A moment bootstrap for the extended Hubbard model on the Lieb ladder at n = 1/5

Spin-½ electrons move on an infinite one-dimensional lattice with sites A, B, C, D and E in each cell. Each cell's bonds, with the far end's cell offset in brackets, are of two types:
  α: A–C, B–D, C–A(1), D–B(1)
  β: A–E, B–E
Coordination numbers are 3 for A and B, and 2 for C, D and E.

  H = Σ_bonds [−t T_ij + V n_i n_j] + Σ_sites U d_i,

with T_ij = Σ_σ (c†_iσ c_jσ + h.c.), n_i = n_i↑ + n_i↓ and d_i = n_i↑ n_i↓. Here t = 1, V = 2 and U = 5. There are n = 1/5 electrons per site, or 1 per cell, and e is the ground-state energy per site. Which families of operators raise the lower bound on e most?

Bounds on e are rounded outwards (lower ones down, upper ones up). Gaps and percentages come from the rounded bounds.

For any operators O_a, the matrix ⟨O_a† O_b⟩ is positive semidefinite. The expectation values (moments) of a ground state averaged over the symmetries of H obey this. So the least energy of all symmetric moments that do, and that have the given density, is a lower bound, which a sum of squares certifies. Sites are named by position, so B1 is site B of cell 1. The equations of motion
  [c↑(A1), H] = −[c↑(C0) + c↑(C1) + c↑(E1)] + 5 n↓(A1) c↑(A1) + 2 [n(C0) + n(C1) + n(E1)] c↑(A1),
  [c↑(C0), H] = −[c↑(A0) + c↑(A1)] + 5 n↓(C0) c↑(C0) + 2 [n(A0) + n(A1)] c↑(C0),
  [c↑(E0), H] = −[c↑(A0) + c↑(B0)] + 5 n↓(E0) c↑(E0) + 2 [n(A0) + n(B0)] c↑(E0)
suggest which O to try.

Positive density matrices on single bonds, kept throughout, give e ≥ −0.48990. At that optimum the amplitudes g = ⟨c†_i↑ c_j↑⟩ around site A have Σg² = 3 × 0.102² ≈ 0.031, within Pauli's limit ⟨n↑⟩(1 − ⟨n↑⟩) = 0.125 × 0.875 ≈ 0.109. Operators are taken from windows: those of radius 0 to 4, counted in bonds, around the site C0 hold 1, 3, 7, 11 and 18 sites. Taking as O every c_i and c†_i in the largest window gives −0.46744. That optimum has Σg² = 2 × 0.093² + 0.107² ≈ 0.029. The site is empty, spin up, spin down or doubly occupied with probabilities 0.749, 0.1255, 0.1255 and 0, for which Cauchy–Schwarz allows 0.1255(√0.749 + √0)² ≈ 0.094. Adding b_iσ = (2n_i,−σ − 1)c_iσ gives −0.46093. With windows of radius 0, 1, 2, 3 and 4 this bound is −0.48990, −0.48990, −0.48990, −0.47490 and −0.46093.

Upper bounds come from trial states. Uncorrelated sites, filled at random so as to minimize just the on-site terms, have energy 0.096. A Hartree–Fock state in a doubled cell (local spins up to 0.19, hardly any net spin, densities that differ by up to 0.28 on equivalent sites) gives e ≤ −0.39630. Matrix-product states of bond dimension 16, 40 and 100 give e ≤ −0.41305, −0.41519 and −0.41560. A gap is the distance from a lower bound to −0.41560, relative to the energy 0.096 + 0.41560 = 0.51160 gained over the uncorrelated sites.

Each round now tries every remaining family and keeps the best. One-site operators fill the window of radius 3, and the others that of radius 2, which has 6 bonds. Here a pair i, j is a bond; a triple i, j, k is any three connected sites; ñ_i = n_i − 1; S is the spin. Adjoints and all spin components are included. The 3-site ρ is the density matrix of the sites A0 B0 E0, A0 C0 E0, A0 C0 A1 and C0 A1 C1. A ground state also has ⟨[H, O]⟩ = 0, which is tried for number-conserving O of low degree whose equation needs no new moments. Each entry is the rise of the rounded lower bound, in percent of the distance 0.04533 from −0.46093 to the upper bound, and 0 stands for anything under 0.05.
family | new moments at first | round 1 | round 2 | round 3 | round 4 | round 5
{n_i, n_i², S_i, c†_i c_j} | 165 | 0 | 0 | 0.6 | 0.8 | 0.1
{c_i c_i, c_i c_j} | 53 | 0 | 0 | 0 | 0 | 0
ñ_i c_j | 158 | 9.2 | 2.7 | kept | kept | kept
S_i c_j | 176 | 17.6 | kept | kept | kept | kept
c†_i c_j c_j | 157 | 0 | 0 | 0 | 1.2 | 0.3
S_i S_j | 21 | 0 | 0 | 0 | 0 | 0
ñ_i ñ_j | 11 | 0 | 0 | 0 | 0 | 0
S_i b_j | 176 | 17.5 | 0 | 0 | 0.4 | 0.3
ñ_i ñ_j c_k | 471 | 0 | 0 | 4.9 | kept | kept
3-site ρ | 215 | 0 | 0.5 | 1.0 | 8.7 | kept
⟨[H, O]⟩ = 0 | 0 | no equations | no equations | 0 | 0 | 0.1
Once ñ_i ñ_j c_k is in, the gain from 3-site ρ grows from 1.0% to 8.7%. Once ñ_i c_j is in, the gain from ñ_i ñ_j c_k grows from 0% to 4.9%. Most of what S_i b_j offered in round 1 is also supplied by S_i c_j. Most of what ñ_i c_j offered in round 1 is also supplied by S_i c_j.

In the ladder each row adds to those above it. The last columns are some uncertified means at one optimum. Sums and limits use their unrounded values.
added | moments | largest matrix | seconds for this solve alone | lower bound | gap | T_ij on α | T_ij on β | Σg² | its Cauchy–Schwarz limit
bonds only | 26 | 4 | <0.1 | −0.48990 | 15% | 0.408 | 0.408 | 0.031 | 0.094
c_i | 56 | 18 | <0.1 | −0.46744 | 10% | 0.371 | 0.427 | 0.029 | 0.094
b_i | 129 | 36 | <0.1 | −0.46093 | 8.9% | 0.368 | 0.417 | 0.028 | 0.094
S_i c_j | 305 | 48 | 0.2 | −0.45297 | 7.3% | 0.381 | 0.371 | 0.027 | 0.094
ñ_i c_j | 496 | 60 | 0.4 | −0.45174 | 7.1% | 0.382 | 0.367 | 0.027 | 0.095
ñ_i ñ_j c_k | 1024 | 81 | 1 | −0.44954 | 6.6% | 0.376 | 0.374 | 0.026 | 0.095
3-site ρ | 1126 | 81 | 2 | −0.44560 | 5.9% | 0.377 | 0.366 | 0.026 | 0.095
c†_i c_j c_j | 1380 | 93 | 3 | −0.44545 | 5.8% | 0.377 | 0.366 | 0.026 | 0.095
all the others at once | 1941 | 105 | 5 | −0.44475 | 5.7% | 0.371 | 0.379 | 0.026 | 0.095

From the bound −0.44545 after round 5, leaving out ñ_i ñ_j c_k costs 0.00581; 3-site ρ costs 0.00353; c_i costs 0.00352; S_i c_j costs 0.00342; b_i costs 0.00259; ñ_i c_j costs 0.00232; c†_i c_j c_j costs 0.00015.

The gap 0.02915 of the best bound splits among the terms of H by the difference of their uncertified means:
term | coefficient per site | mean in the bound | in the best trial state | part of the gap
d_i on A and B | 2 | 0.0001 | 0.0007 | 0.001
d_i on C and D | 2 | 0.00004 | 0.0003 | 0.001
d_i on E | 1 | 0.0001 | 0.0005 | 0.0004
T_ij on α bonds | −0.8 | 0.3711 | 0.3415 | 0.024
n_i n_j on α bonds | 1.6 | 0.0018 | 0.0057 | 0.006
T_ij on β bonds | −0.4 | 0.3791 | 0.3962 | −0.007
n_i n_j on β bonds | 0.8 | 0.0008 | 0.0057 | 0.004

Result: −0.44475 ≤ e ≤ −0.41560, a gap of 5.7%. The best mean-field energy found, −0.39630, is too high by 0.01930 to 0.04845.